Handy–Bessis bounds for the potential x⁶ − 0.6x⁴ on −2 < x < 2

A particle is held in −2 < x < 2 by hard walls, where ψ = 0. It has H = ½p² + V, with V = x⁶ − 0.6x⁴ and ħ = m = 1. V has local minima of −0.0320 at x ≈ ±0.632; a local maximum of 0 at x = 0. Bound the lowest level, E₀.

Bounds, including derived ones, are rounded outwards (lower ones down, upper ones up). Widths and widening factors come from the printed numbers.

The lowest state has no node, so μₜ = ∫xᵗψ dx are the moments of a positive measure. For a test function h, (H − E)h = R with
  R = −0.5h″ + (x⁶ − 0.6x⁴ − E)h.
At E = E₀, ∫Rψ dx = −σh(−2) − σh(2), where σ = 0.5|ψ′| at x = 2. Taking h = xᵗ for even t gives
  μₜ₊₆ − 0.6μₜ₊₄ − Eμₜ − 0.5t(t − 1)μₜ₋₂ + 2σ·2ᵗ = 0
With μ₀ = 1, in terms of E, μ₂, μ₄ and μ₆,
  σ = 0.5E + 0.3μ₄ − 0.5μ₆
  μ₈ = 1 − 4E + Eμ₂ − 2.4μ₄ + 4.6μ₆
  μ₁₀ = 0.6 − 18.4E + 6μ₂ + 0.6Eμ₂ − 11.04μ₄ + Eμ₄ + 18.76μ₆
  μ₁₂ = 0.36 − 75.04E + 3.6μ₂ + 0.36Eμ₂ − 30.024μ₄ + 0.6Eμ₄ + 75.256μ₆ + Eμ₆
  μ₁₄ = (135 − 187515E − 2500E² + 1350μ₂ + 135Eμ₂ + 625E²μ₂ − 107259μ₄ − 1275Eμ₄ + 205721μ₆ + 3250Eμ₆)/625

Their Hankel matrix must be positive, also when weighted by 4 − x². For instance,
  μ₄μ₈ − μ₆² = μ₄ − 4Eμ₄ + Eμ₂μ₄ − 2.4μ₄² + 4.6μ₄μ₆ − μ₆² ≥ 0
  μ₆μ₁₀ − μ₈² = −1 + 8E − 16E² − 2Eμ₂ + 8E²μ₂ + 4.8μ₄ − 19.2Eμ₄ − 8.6μ₆ + 18.4Eμ₆ − E²μ₂² + 4.8Eμ₂μ₄ + 6μ₂μ₆ − 8.6Eμ₂μ₆ − 5.76μ₄² + 11.04μ₄μ₆ + Eμ₄μ₆ − 2.4μ₆² ≥ 0
Where that fails, some h has R > 0 and is not negative at a wall, which the integral above forbids at E₀. At E = 0.2,
  h = −x² + 4.3
  h″ = −2
  R = −x⁸ + 4.9x⁶ − 2.58x⁴ + 0.2x² + 0.14
R is positive for −2 < x < 2, with minimum 0.089 at x ≈ ±0.586. As h > 0 too, the local energy E + R/h exceeds E, and E₀ > 0.2 (Barta).
At E = 0.51,
  h = −x⁸ + 10x⁶ − 2x⁴ − 135x² + 263
  h″ = −56x⁶ + 300x⁴ − 24x² − 270
  R = −x¹⁴ + 10.6x¹² − 8x¹⁰ − 133.29x⁸ + 366.9x⁶ − 306.78x⁴ + 80.85x² + 0.87
R is positive for −2 < x < 2, with minimum 0.60 at x ≈ ±0.805. Also h > 0, so E₀ > 0.51.
At E = 0.74,
  h = −x⁴ + 6.5x² − 9
  h″ = −12x² + 13
  R = −x¹⁰ + 7.1x⁸ − 12.9x⁶ + 6.14x⁴ + 1.19x² + 0.16
R is positive for −2 < x < 2, with minimum 0.16 at x = 0. Here h(2) = 1, and h changes sign at x ≈ ±1.41. Kept only where h < 0, so that hR < 0, the test function is a trial state of energy below E, so E₀ < 0.74.
At E = 0.61,
  h = x⁸ − 6.5x⁶ + 75x² − 130
  h″ = 56x⁶ − 195x⁴ + 150
  R = x¹⁴ − 7.1x¹² + 3.9x¹⁰ + 74.39x⁸ − 199.035x⁶ + 175.5x⁴ − 45.75x² + 4.3
R is positive for −2 < x < 2, with minimum 0.67 at x ≈ ±0.425. Here h(2) = 10, and h changes sign at x ≈ ±1.71, so E₀ < 0.61.
The table has the best bounds found as more moments are used, each with an exactly checked h. Diagonalization guides the search for E. The interval's width is relative to the first excitation energy, E₁ − E₀ ≈ 1.65.

moments up to | largest parity block | E₀ | width | seconds
x⁶ | 2 | ≥ −0.04 | — | 0.03
x⁸ | 3 | ≥ 0.24 | — | 0.03
x¹⁰ | 3 | [0.38, 0.69] | 0.19 | 0.05
x¹² | 4 | [0.49, 0.69] | 0.12 | 0.04
x¹⁴ | 4 | [0.528, 0.600] | 0.044 | 0.05
x¹⁶ | 5 | [0.533, 0.597] | 0.039 | 0.04
x²⁰ | 6 | [0.5622, 0.5656] | 0.0021 | 0.06
x²⁴ | 7 | [0.56383, 0.56404] | 1.3×10⁻⁴ | 0.08
x²⁸ | 8 | [0.563932, 0.563953] | 1.3×10⁻⁵ | 0.1
x³² | 9 | [0.5639392, 0.5639414] | 1.3×10⁻⁶ | 0.1
x⁴⁰ | 11 | [0.56394045, 0.56394047] | 1.2×10⁻⁸ | 0.2

With moments up to x¹²: leaving out the matrix weighted by 4 − x² widens the interval to [0.49, 0.73], by a factor of 1.2. Leaving out the sign of σ widens the interval to [0.29, 0.69], by a factor of 2.0.

Let E* be the lowest level for odd states. With test functions x h, and now μₜ = ∫xᵗ x ψ dx and σ = 0.5x |ψ′| at x = 2,
  R = −0.5h″ − x⁻¹h′ + (x⁶ − 0.6x⁴ − E)h
  μₜ₊₆ − 0.6μₜ₊₄ − Eμₜ − 0.5t(t + 1)μₜ₋₂ + 2σ·2ᵗ = 0
  σ = 0.5E + 0.3μ₄ − 0.5μ₆
  μ₈ = 3 − 4E + Eμ₂ − 2.4μ₄ + 4.6μ₆
  μ₁₀ = 1.8 − 18.4E + 10μ₂ + 0.6Eμ₂ − 11.04μ₄ + Eμ₄ + 18.76μ₆
At E = 2.1,
  h = −x⁸ + 2x⁶ + 47x⁴ − 235x² + 319.5
  h′ = −8x⁷ + 12x⁵ + 188x³ − 470x
  h″ = −56x⁶ + 60x⁴ + 564x² − 470
  R = −x¹⁴ + 2.6x¹² + 45.8x¹⁰ − 261.1x⁸ + 492.3x⁶ − 332.4x⁴ + 23.5x² + 34.05
R is positive for −2 < x < 2, with minimum 0.70 at x ≈ ±0.897. Also h > 0, so E* > 2.1.
At E = 2.36,
  h = x⁸ − 60x⁴ + 266.4x² − 339.5
  h′ = 8x⁷ − 240x³ + 532.8x
  h″ = 56x⁶ − 720x² + 532.8
  R = x¹⁴ − 0.6x¹² − 60x¹⁰ + 300.04x⁸ − 535.34x⁶ + 345.3x⁴ − 28.704x² + 2.02
R is positive for −2 < x < 2, with minimum 1.2 at x ≈ ±1.28. Here h(2) = 22.1, and h changes sign at x ≈ ±1.72, so E* < 2.36.
Moments up to x⁴⁰ put E* in [2.21622389, 2.21622391], and E* − E₀ in [1.65228342, 1.65228346].